Lowest energy at 3/2 flux quanta per cell in a rectangular lattice with plane group p2mm

A spinless charge in the infinite plane has H = (−i∇ − A)² + V, with

V = 0.2 C₁ − 0.1 C₂
C₁ = cos x
C₂ = cos 2x cos y

The coordinates are the phases bᵢ·r of the cell's reciprocal basis, so ∇² = ∂x² + 2∂y², with energies in units of ħ²b₁²/2m. Reciprocal vectors G = (h, j) have integer entries, and |G|² = h² + 2j². Lengths are in units of 1/b₁. The field B = curl A is uniform, and B times the cell's area is 2π × 3/2. Bound the bottom E₀ of the spectrum.

Bounds are rounded outwards (lower ones down, upper ones up) unless marked ≈, and the factors exp(−X/2) and √(1 − exp(−X)) below are rounded up. Percentages come from the printed numbers.

The cell's area is 4π²/√2, so B ≈ 0.3376186, and without V the Landau levels are (2n + 1)B. Term by term, V ≥ v = −(0.2×1 + 0.1×1) = −0.3. Hence E₀ ≥ B + v ≥ 0.037. By the diamagnetic inequality, E₀ is also at least its value with no field, which plane waves put above −0.021. To mix the two, let K = (−i∇ − A)² ≥ B and write H = 0.8K + (0.2K + V). The bracket is at least the bottom of −0.2∇² + V, which plane waves put above −0.079. So E₀ ≥ 0.8B − 0.079 ≥ 0.191, better than either.

Let P project on the lowest Landau level. It turns a wave exp(iG·r) into exp(−X/2) times a unitary, with X = |G|²/2B. These are the waves of V and V²:

wave | G² | sum of coefficients' sizes ≤ | X | exp(−X/2) ≤
C₁ | 1 | 1 | 1.481 | 0.477
C₂ | 6 | 1 | 8.89 | 0.012
C₃ = cos x cos y | 3 | 1 | 4.44 | 0.109
C₄ = cos 2x | 4 | 1 | 5.92 | 0.052
C₅ = cos 2y | 8 | 1 | 11.8 | 0.003
C₆ = cos 3x cos y | 11 | 1 | 16.3 | 0.001
C₇ = cos 4x | 16 | 1 | 23.7 | 0.001
C₈ = cos 4x cos 2y | 24 | 1 | 35.5 | 0.001

So ‖PVP‖ ≤ 0.2×0.477 + 0.1×0.012 = 0.0966. Each wave leaks out of the level with amplitude √(1 − exp(−X)), so the squared coupling to higher levels is at most (0.2×0.879 + 0.1×1)² ≤ 0.0761. It's also at most ‖PV²P‖, and
V² = 0.0225 − 0.02 C₃ + 0.02 C₄ + 0.0025 C₅ − 0.02 C₆ + 0.0025 C₇ + 0.0025 C₈
makes that at most 0.0225 + 0.02×0.109 + 0.02×0.052 + 0.0025×0.003 + 0.02×0.001 + 0.0025×0.001 + 0.0025×0.001 ≤ 0.0258. The two blocks of H are at least B − 0.0966 ≥ 0.2410 and 3B + v ≥ 0.7128. The 2×2 matrix with that diagonal and squared coupling 0.0258 gives E₀ ≥ 0.191, which is no improvement. From above, the level's Gaussian state damps each wave by exp(−X). Centred at (1, 0)π, where C₁ ≈ −1.00 and C₂ ≈ 1.00, it gives E₀ ≤ 0.293.

The unitaries for (1, 0) and (0, 1) commute up to exp(±2πi × 2/3), so they reduce to 3×3 clock and shift matrices, times phases exp(iθ₁) and exp(iθ₂). Now let P keep N levels. At each θ, Ritz's method gives an upper bound. Any E < (2N + 1)B + v is a lower one if no eigenvalue falls below it on subtracting [PV²P − (PVP)²]/[(2N + 1)B + v − E] (Schur). The best state's energy is stationary in θ, so a grid of half-spacing δ misses it by at most ½Σ|V(G)|(|h| + |j|)²δ² ≈ 0.550δ², an allowance that the lower bounds include.

N | (2N + 1)B + v | E₀ ≥ | E₀ ≤ | width/(B − E₀) | allowance for θ | time
1 | 0.71 | 0.213 | 0.243 | 29% | 0.00021 | 0.6 s
2 | 1.39 | 0.229 | 0.243 | 14% | 0.00021 | 0.3 s
4 | 2.74 | 0.2337 | 0.2358 | 2.0% | 2.3×10⁻⁵ | 1.1 s
8 | 5.44 | 0.23434 | 0.23472 | 0.37% | 2.3×10⁻⁵ | 1.1 s
20 | 13.54 | 0.234425 | 0.234450 | 0.024% | 2.3×10⁻⁵ | 3.7 s

So 0.234425 ≤ E₀ ≤ 0.234450, and the lattice lowers the energy by between 0.103168 and 0.103194. The lowest level's upper bound alone finds 92% of the proved 0.103168. At other fields:

flux quanta | B | E₀ | B − E₀
0 | 0 | [−0.021, −0.020] | [0.020, 0.021]
1 | 0.2251 | [0.145, 0.146] | [0.079, 0.081]
3/2 | 0.3376186 | [0.234425, 0.234450] | [0.103168, 0.103194]
4 | 0.9003 | [0.747, 0.748] | [0.152, 0.154]